Anisotropic Rabi model: fourth level of a sector

A doublet (σz = ±1, σ₊ = σ₋† = |↑⟩⟨↓|) couples to an untruncated oscillator a. In units of a's quantum,
H = a†a + σz + 0.2(aσ₊ + a†σ₋) + 0.6(a†σ₊ + aσ₋).
Enclose the fourth-lowest eigenvalue E among the states that H connects to |0,↑⟩ (no quanta).

Bounds are rounded outwards (lower ones down, upper ones up). Gaps and percentage errors come from the printed numbers.

aσ₋ annihilates |0,↑⟩, and a†σ₋ and a†σ₊ alternately generate |0,↑⟩, |1,↓⟩, |2,↑⟩, |3,↓⟩, |4,↑⟩, …. In this chain d(n) = ⟨n|H|n⟩ and β(n) = ⟨n−1|H|n⟩², counting sites from 0.
|2j,↑⟩: d(2j) = 2j + 1, β(2j) = 0.36(2j).
|2j+1,↓⟩: d(2j+1) = (2j+1) − 1 = 2j, β(2j+1) = 0.04(2j+1).
Thus d = 1, 0, 3, 2, 5, 4, 7, 6, … and β = 0, 0.04, 0.72, 0.12, 1.44, 0.2, 2.16, 0.28, ….

For any weight q > 0, a link can lower the energy by at most qψ(n)² + (β/q)ψ(n−1)², by a completed square. So H ≥ diag R, with R(n) = d(n) − q(n) − β(n+1)/q(n+1) and q(0) = 0. For the tail, q(2j) = 0.5(2j) and q(2j+1) = 0.25(2j+1) give
R(2j) = 2j + 1 − 0.5(2j) − 0.16 = j + 0.84,
R(2j+1) = 2j − 0.25(2j+1) − 0.72 = 1.5j − 0.97.
Beyond site 8, R(n) ≥ R(9) = 5.03 ≥ x = 3.249, so there the pivots of H − x, eliminated inwards by p(n) = d(n) − x − β(n+1)/p(n+1), are at least q(n). From q(9) = 2.25, rounding down:
p(8): 5.751 − 0.36/2.25 → 5.591
p(7): 2.751 − 2.88/5.591 → 2.235
p(6): 3.751 − 0.28/2.235 → 3.625
p(5): 0.751 − 2.16/3.625 → 0.155
p(4): 1.751 − 0.2/0.155 → 0.46
p(3): −1.249 − 1.44/0.46 → −4.38
p(2): −0.249 + 0.12/4.38 → −0.222
p(1): −3.249 + 0.72/0.222 → −0.006
p(0): −2.249 + 0.04/0.006 → 4.417
With three negative pivots, Sylvester's law of inertia allows at most three levels below x, so E ≥ 3.249.

Cutting the chain after site 8 can only raise each level (Ritz). At x = 3.251, rounding up:
p(8): 5.749 → 5.749
p(7): 2.749 − 2.88/5.749 → 2.249
p(6): 3.749 − 0.28/2.249 → 3.625
p(5): 0.749 − 2.16/3.625 → 0.154
p(4): 1.749 − 0.2/0.154 → 0.451
p(3): −1.251 − 1.44/0.451 → −4.443
p(2): −0.251 + 0.12/4.443 → −0.223
p(1): −3.251 + 0.72/0.223 → −0.022
p(0): −2.251 + 0.04/0.022 → −0.432
Four are negative, so E < 3.251.

Likewise, with more digits and enough sites to converge, for levels 1 to 5:
level | uncoupled | lower | upper
1 | 0 | −0.2571 | −0.2570
2 | 1 | 1.0278 | 1.0279
3 | 2 | 1.5147 | 1.5148
4 | 3 | 3.2498 | 3.2499
5 | 4 | 3.3468 | 3.3469
Levels 4 and 5 stay at least 0.0969 apart.

Levels 3 to 5 have the mean spacing D ≈ 0.916. Each row is a separate certificate, whose pivots keep more digits than the worked ones.
last site kept | lower (pivots) | upper (chain cut there) | gap/D | time
3 | 2.03 (tail) | 3.32 | 1.4 | 2 ms
4 | 2.03 (tail) | 3.28 | 1.4 | 3 ms
5 | 3.187 | 3.275 | 0.096 | 3 ms
7 | 3.2493 | 3.2508 | 0.0016 | 3 ms
8 | 3.249878 | 3.249909 | 3.4e-5 | 4 ms
10 | 3.249892846 | 3.249892884 | 4.1e-8 | 4 ms
(tail): set by the least R further out.

The uncertified eigenvector's largest weights are 64.9% on |2,↑⟩, 23.4% on |5,↓⟩ and 4.5% on |1,↓⟩, with ⟨a†a⟩ ≈ 2.88 and ⟨σz⟩ ≈ 0.431. Second-order perturbation theory about site 2 gives 3 + 0.72/3 + 0.12/1 ≈ 3.360, which is too high by 12% of D.